Bounding H² instead of H: a compass model in a field on a triangle

Each site has a spin ½ with Pauli matrices X, Y, Z, and a string is a product of these. Enclose the lowest eigenvalue E₀ of
  (a) H = 3Z₁Z₂ + 3X₁X₃ + 3Y₂Y₃ − Y₁ − Y₂ − Y₃
  (b) H = −2X₁X₂ − 2Z₁Z₃ − 2Y₂Y₃ − Z₁ − Z₂ − Z₃

Bounds are rounded outwards (lower ones down, upper ones up). Percentages come from the rounded numbers as printed.

(a) A sum Σ aP of mutually anticommuting strings squares to Σ a², so it is at least −√(Σ a²). Splitting the terms into such groups,
  3Z₁Z₂ + 3X₁X₃ + 3Y₂Y₃ ≥ −√(9 + 9 + 9) = −3√3
  −Y₁ − Y₂ − Y₃ ≥ −3 (term by term)
and E₀ ≥ −3 − 3√3 ≥ −8.1962.

In H², only commuting pairs leave cross terms:
  2(3Z₁Z₂)(−Y₃) = −6Z₁Z₂Y₃
  2(3X₁X₃)(−Y₂) = −6X₁Y₂X₃
  2(3Y₂Y₃)(−Y₁) = −6Y₁Y₂Y₃
  2(3Y₂Y₃)(−Y₂) = −6Y₃
  2(3Y₂Y₃)(−Y₃) = −6Y₂
  2(−Y₁)(−Y₂) = 2Y₁Y₂
  2(−Y₁)(−Y₃) = 2Y₁Y₃
  2(−Y₂)(−Y₃) = 2Y₂Y₃
So H² = 30 − 6Z₁Z₂Y₃ − 6X₁Y₂X₃ − 6Y₁Y₂Y₃ − 6Y₃ − 6Y₂ + 2Y₁Y₂ + 2Y₁Y₃ + 2Y₂Y₃. Shifting H cancels Y₃ and Y₂: (H − 3)² = 39 − 6Z₁Z₂Y₃ − 18Z₁Z₂ − 6X₁Y₂X₃ − 18X₁X₃ − 6Y₁Y₂Y₃ − 16Y₂Y₃ + 2Y₁Y₂ + 2Y₁Y₃ + 6Y₁.

Grouping again,
  6Y₁ − 6X₁Y₂X₃ − 6Z₁Z₂Y₃ ≤ √(36 + 36 + 36) = 6√3
  −18Z₁Z₂ − 18X₁X₃ − 16Y₂Y₃ ≤ √(324 + 324 + 256) = 2√226
  2Y₁Y₂ + 2Y₁Y₃ − 6Y₁Y₂Y₃ ≤ 10 (term by term)
Thus (H − 3)² ≤ 49 + 6√3 + 2√226 and E₀ ≥ −6.4583.

For an upper bound, take the state (unnormalized, with Z = 1 on ↑):
  2|↑↑↑⟩ − i|↑↑↓⟩ − i|↑↓↑⟩ + 4|↑↓↓⟩ + 4i|↓↑↑⟩ − |↓↑↓⟩ − |↓↓↑⟩ + 2i|↓↓↓⟩ on sites 1, 2 and 3, with ⟨Y₁⟩ = 7/11, ⟨Y₂⟩ = ⟨Y₃⟩ = 2/11, ⟨X₁X₃⟩ = ⟨Z₁Z₂⟩ = −6/11, ⟨Y₂Y₃⟩ = −7/11
This gives ⟨H⟩ = 3·(−6/11) + 3·(−6/11) + 3·(−7/11) − 7/11 − 2/11 − 2/11 = −68/11 ≤ −6.1818.

Hence −6.4583 ≤ E₀ ≤ −6.1818, a gap of 4.5% of the trial energy's depth below the spectrum's mean (at 0). Numerically (uncertified) E₀ ≈ −6.1962, so the lower bound has 95% of the slack.

(b) Grouping the terms,
  −2X₁X₂ − 2Z₁Z₃ − 2Y₂Y₃ ≥ −√(4 + 4 + 4) = −2√3
  −Z₁ − Z₂ − Z₃ ≥ −3 (term by term)
and E₀ ≥ −3 − 2√3 ≥ −6.4642.

The cross terms are
  2(−2X₁X₂)(−Z₃) = 4X₁X₂Z₃
  2(−2Z₁Z₃)(−Z₁) = 4Z₃
  2(−2Z₁Z₃)(−Z₂) = 4Z₁Z₂Z₃
  2(−2Z₁Z₃)(−Z₃) = 4Z₁
  2(−2Y₂Y₃)(−Z₁) = 4Z₁Y₂Y₃
  2(−Z₁)(−Z₂) = 2Z₁Z₂
  2(−Z₁)(−Z₃) = 2Z₁Z₃
  2(−Z₂)(−Z₃) = 2Z₂Z₃
So H² = 15 + 4X₁X₂Z₃ + 4Z₃ + 4Z₁Z₂Z₃ + 4Z₁ + 4Z₁Y₂Y₃ + 2Z₁Z₂ + 2Z₁Z₃ + 2Z₂Z₃.

Grouping again,
  4Z₁ + 4X₁X₂Z₃ ≤ √(16 + 16) = 4√2
  4Z₃ + 4Z₁Y₂Y₃ ≤ √(16 + 16) = 4√2
  2Z₁Z₂ + 2Z₁Z₃ + 2Z₂Z₃ + 4Z₁Z₂Z₃ ≤ 10 (term by term)
Thus H² ≤ 25 + 8√2 and E₀ ≥ −6.0261.

For an upper bound, take the state:
  4|↑↑↑⟩ − |↑↓↓⟩ + |↓↓↑⟩ on sites 1, 2 and 3, with ⟨Z₁⟩ = ⟨Z₃⟩ = 8/9, ⟨Z₂⟩ = ⟨Z₁Z₃⟩ = 7/9, ⟨X₁X₂⟩ = ⟨Y₂Y₃⟩ = 4/9
This gives ⟨H⟩ = −2·(4/9) − 2·(7/9) − 2·(4/9) − 8/9 − 7/9 − 8/9 = −53/9 ≤ −5.8888.

Hence −6.0261 ≤ E₀ ≤ −5.8888, a gap of 2.3% of the trial energy's depth below the spectrum's mean (at 0). Numerically E₀ ≈ −5.8990, so the lower bound has 93% of the slack.